A moment hierarchy for spins 1 and 5/2 on a ring of 8 with a dangling site on each vertex

Sites 1…8 have spin s = 5/2; sites 9…16 have spin s = 1. H = Σ J Sᵢ·Sⱼ over 16 bonds:
J = 3 on 1–9, 2–10, 3–11, 4–12, 5–13, 6–14, 7–15, 8–16
J = 1 on 1–2, 1–8, 2–3, 3–4, 4–5, 5–6, 6–7, 7–8
It has 1.1×10¹⁰ states and 16 site symmetries. Enclose its ground-state energy E₀.

Bounds are rounded outwards (lower ones down, upper ones up). Gaps and percentages come from the printed bounds.

Luttinger–Tisza. As a matrix, J + diag(μ) ⪰ 0 for μ = 3.44 on {1…8} and 6.28 on {9…16}. Then H + ½Σ μSᵢ² is a sum of squares, and E₀ ≥ −½Σ μ s(s+1) = −½(8×3.44×8.75 + 8×6.28×2) ≥ −170.64. With s² instead, unentangled states have ⟨H⟩ ≥ −111.12.

Or split H into solvable pieces and their symmetry images, and add up the minima. S(A) sums the spins on the sites A:
  0.5 S₁·S(2,8,9) ≥ −0.5×(5/2)×(6 + 1) = −8.75 [8 images]
  2.5 S₁·S₉ ≥ −2.5×1×(5/2 + 1) = −8.75; likewise S₂·S₁₀, S₃·S₁₁, S₄·S₁₂, S₅·S₁₃, S₆·S₁₄, S₇·S₁₅ and S₈·S₁₆
Pairs in several pieces get their full J: 2×0.5 = 1 on 1–2; 2.5 + 0.5 = 3 on 1–9 (and pairs equivalent by symmetry). So E₀ ≥ −8×8.75 − 8×8.75 = −140. Luttinger–Tisza's optimum would make 0.5 S₁·S(2,8,9) ≈ −10.8, below its minimum.

Matrix-product states of spin 0 keeping 10, 30 and 100 multiplets (2 s) certify E₀ ≤ −132.50, −132.615 and −132.616. From below, minimize ⟨H⟩ over moments that obey ⟨O†O⟩ ≥ 0 for O in a growing span of operators, and two commutator conditions that any ground state meets. Quadratics are Sᵢ·Sⱼ, Sᵢ×Sⱼ and the symmetric traceless tensors SᵢᵃSⱼᵇ (also with i = j). Gaps are relative to the best trial energy, −132.616:
  the identity and the 16 spins, which is Luttinger–Tisza with the best μ (13 moments, <0.1 s): E₀ ≥ −170.40, gap 28%
  + quadratics on the 16 bonds (73 moments, <0.1 s): E₀ ≥ −134.42, gap 1.4%
  + quadratics on 40 pairs within distance 2 (197 moments, 0.2 s): E₀ ≥ −133.46, gap 0.64%
  + quadratics on all 120 pairs (529 moments, 1 s): E₀ ≥ −133.07, gap 0.34%
  + ⟨[H, Sᵢ·Sⱼ×Sₖ]⟩ = 0 (529 moments, 1 s): E₀ ≥ −133.03, gap 0.31%
  + ⟨[O†, [H, O]]⟩ ≥ 0 (529 moments, 2 s): E₀ ≥ −132.96, gap 0.26%
  + Sᵢ(Sⱼ·Sₖ) and Sᵢ·Sⱼ×Sₖ on connected sites (892 moments, 4 s): E₀ ≥ −132.688, gap 0.054%
So −8.2930 ≤ E₀/16 ≤ −8.2885. Entanglement gains at least −111.12 + 132.616 = 21.496, and the enclosure's width, 0.072, is 0.33% of that.

The quadratics gain 37.33 in reaching −133.07. That bound falls to −135.85 (7% of the gain lost) without Sᵢ·Sⱼ, falls to −150.98 (48% of the gain lost) without Sᵢ×Sⱼ and barely changes without the tensors.

Uncertified mean ⟨Sᵢ·Sⱼ⟩ in the last relaxation (trial state in brackets), for 88 of the 120 pairs:
  distance 1: −6.41 (−6.40) on 8 pairs like 1–2, −3.39 (−3.39) on 8 pairs like 1–9
  distance 2: 5.00 (5.00) on 8 pairs like 1–3, 2.13 (2.13) on 16 pairs like 1–10
  distance 3: −4.63 (−4.66) on 8 pairs like 1–4, −1.85 (−1.85) on 16 pairs like 1–11, −0.79 (−0.79) on 8 pairs like 9–10
  distance 4: 4.46 (4.48) on 4 pairs like 1–5
  distance 5: −1.64 (−1.65) on 8 pairs like 1–13
  distance 6: 0.60 (0.60) on 4 pairs like 9–13
The pieces' gap of 5.6% arises as the trial state's unrounded correlations give 0.5 S₁·S(2,8,9) ≈ −8.10 against −8.75 and 2.5 S₁·S₉ ≈ −8.48 against −8.75.

With ⟨H⟩ at most the trial energy, quadratics and commutators certify that in any ground state ⟨Sᵢ·Sⱼ⟩, averaged over the 8 pairs like 1–2, is in [−6.48, −6.32], below the unentangled limit −6.25. Likewise S(S+1) ≤ 1.3, so the total spin is 0. As no loop is frustrated, Lieb–Mattis agrees.